How small can Gd³⁴⁺ be?

Gd³⁴⁺ (zinc-like gadolinium) has 30 electrons and a fixed nucleus, with H = Σᵢ(−½∇ᵢ² − 64/rᵢ) + W (continuum, nonrelativistic, atomic units), where W sums 1/rᵢⱼ over 435 pairs. What do bounds on energies prove about ⟨Σrᵢ⟩, ⟨Σrᵢ²⟩ and ⟨Σ1/rᵢ²⟩ in an exact ground state, of energy E?

Bounds are rounded outwards (lower ones down, upper ones up), as are the two percentages that pin ⟨Σ1/rᵢ²⟩. The gap and percentages come from the printed numbers.

The Hartree–Fock determinant [Ar] 3d¹⁰ 4s² ¹S gives E ≤ −10172. So for an observable A and any number t, a lower bound L on H + tA gives, in the ground state, t⟨A⟩ ≥ L − E ≥ L + 10172. Smearing the 30 electrons to Gaussians of width s lowers their repulsion, and their difference from a screening charge (charges q shaped like exp(−r²/a²)) has a positive Coulomb energy. Dropping that square gives Onsager's inequality W ≥ Σᵢu(rᵢ) − D, with u(r) = maxₛ[Σq erf(r/√(a² + s²))/r − 1/(√(2π)s)] and D = ΣΣqq′/√(π(a² + a′²)). That leaves independent electrons, whose lowest levels we add up. At t = 0, (q, a) = (1.7, 0.023), (5.9, 0.066), (16.8, 0.18), (5.5, 0.36) gives D ≤ 2230.84 (the unrounded sum of self-energies near 50.1, 210, 626, 33.5 and cross terms near 162, 178, 29.2, 583, 100, 259). At a few radii, with one term for each Gaussian and the smeared electron's self-energy last, adding the terms as rounded:

r | best s | u(r) | screened charge 64 − ru
0.01 | 0.016 | 66 + 97 + 105 + 17 − 25 = 260 | 61.4
0.02 | 0.018 | 57 + 95 + 104 + 17 − 22 = 251 | 59.0
0.05 | 0.027 | 32.4 + 80.1 + 101.6 + 17.1 − 14.8 = 216.4 | 53.2
0.1 | 0.042 | 16.9 + 54.8 + 93.4 + 16.7 − 9.5 = 172.3 | 46.8
0.2 | 0.071 | 8.5 + 29.4 + 71.9 + 15.4 − 5.6 = 119.6 | 40.1
0.5 | 0.20 | 3.40 + 11.79 + 33.31 + 10.05 − 1.99 = 56.56 | 35.7
1 | 0.45 | 1.70 + 5.89 + 16.74 + 5.42 − 0.89 = 28.86 | 35.1

Lower bounds on the filled levels of −½∇² − 64/r + u are 1s² −1802.08, 2s² −333.23, 2p⁶ −321.07, 3s² −111.34, 3p⁶ −105.83, 3d¹⁰ −95.46, 4s² −53.69, so E ≥ −8116.68 − 2230.84 ≥ −10348. That gap, 176 or 1.7% of the upper bound's size, gets divided by t, so t can't be small, while a large t distorts the atom.

The virial theorem puts the kinetic energy at T ≤ 10348. Hardy's inequality gives ⟨Σ1/rᵢ²⟩ ≤ 8T ≤ 82784. Filling oscillator shells, 2 × 1.5 + 6 × 2.5 + 12 × 3.5 + 10 × 4.5 = 105, gives ⟨Σrᵢ²⟩ ≥ 105²/2T ≥ 0.53. Filling hydrogenic ones gives ⟨Σ1/rᵢ⟩ ≤ 2√((2/2 + 8/8 + 18/18 + 2/32)T) ≤ 357, so ⟨Σrᵢ⟩ ≥ 30²/357 ≥ 2.52. Adding tA to the one-electron potential, and refitting the screening, gives, around the best t:

A | t | L | ⟨A⟩
Σ1/rᵢ² | −0.015 | −10688 | ≤ 34400
Σ1/rᵢ² | −0.03 | −11081 | ≤ 30300
Σ1/rᵢ² | −0.07 | −12573 | ≤ 34300
Σ1/rᵢ² | 0.02 | −9958 | ≥ 10700
Σ1/rᵢ² | 0.05 | −9470 | ≥ 14040
Σ1/rᵢ² | 0.1 | −8833 | ≥ 13390
Σrᵢ | 150 | −9528 | ≥ 4.29
Σrᵢ | 300 | −8793 | ≥ 4.59
Σrᵢ | 700 | −7010 | ≥ 4.51
Σrᵢ² | 300 | −9938 | ≥ 0.78
Σrᵢ² | 700 | −9520 | ≥ 0.93
Σrᵢ² | 1500 | −8818 | ≥ 0.90

With the term 700r², (q, a) = (1.7, 0.023), (5.2, 0.062), (18.3, 0.16), (4.9, 0.24) gives D ≤ 2598.58 and, per electron, the lower bounds 1s² −1779.45, 2s² −308.44, 2p⁶ −297.22, 3s² −61.00, 3p⁶ −58.57, 3d¹⁰ −55.80, 4f² 34.84, so H + tA ≥ −6920.84 − 2598.58 ≥ −9520. Hence ⟨Σrᵢ²⟩ ≥ (−9520 + 10172)/700 ≥ 0.93. Compared with t = 0, this filling has 2 more in 4f, with 2 fewer in 4s.

With the term 300r, (q, a) = (1.7, 0.023), (5.4, 0.063), (18.2, 0.16), (4.7, 0.26) gives D ≤ 2567.69 and, per electron, the lower bounds 1s² −1774.06, 2s² −287.99, 2p⁶ −279.26, 3s² −34.12, 3p⁶ −31.74, 3d¹⁰ −28.59, 4f² 59.96, so H + tA ≥ −6224.32 − 2567.69 ≥ −8793. Hence ⟨Σrᵢ⟩ ≥ (−8793 + 10172)/300 ≥ 4.59.

The term −0.03/r² lowers the effective l of s states to √(¼ − 0.06) − ½ = −0.064. Then (q, a) = (1.7, 0.021), (6, 0.064), (17.2, 0.18), (5.1, 0.37) gives D ≤ 2284.44 and, per electron, the lower bounds 1s² −2082.31, 2s² −361.02, 2p⁶ −327.47, 3s² −117.24, 3p⁶ −106.99, 3d¹⁰ −95.70, 4s² −55.55, so H + tA ≥ −8796.00 − 2284.44 ≥ −11081. Hence ⟨Σ1/rᵢ²⟩ ≤ (−11081 + 10172)/(−0.03) ≤ 30300.

For comparison, per electron in the determinant's (not canonical) orbitals:

subshell | ⟨1/r²⟩ | ⟨r⟩ | ⟨r²⟩
1s | 8078 | 0.0237 | 0.000750
2s | 887 | 0.101 | 0.0119
2p | 296 | 0.0853 | 0.00882
3s | 198 | 0.255 | 0.0741
3p | 65.6 | 0.245 | 0.0690
3d | 37.4 | 0.216 | 0.0545
4s | 63.2 | 0.511 | 0.292
sum over all 30 | 20996 | 5.92 | 1.77

So ⟨Σ1/rᵢ²⟩, of which 1s supplies 77%, is pinned between 66% and 145% of the determinant's value. The bound on ⟨Σrᵢ⟩ reaches 78% (from T alone, 43%), and that on ⟨Σrᵢ²⟩, of which 4s supplies 33%, reaches 53% (from T alone, 30%). Neither gets an upper bound, since for t < 0 the energy is unbounded below.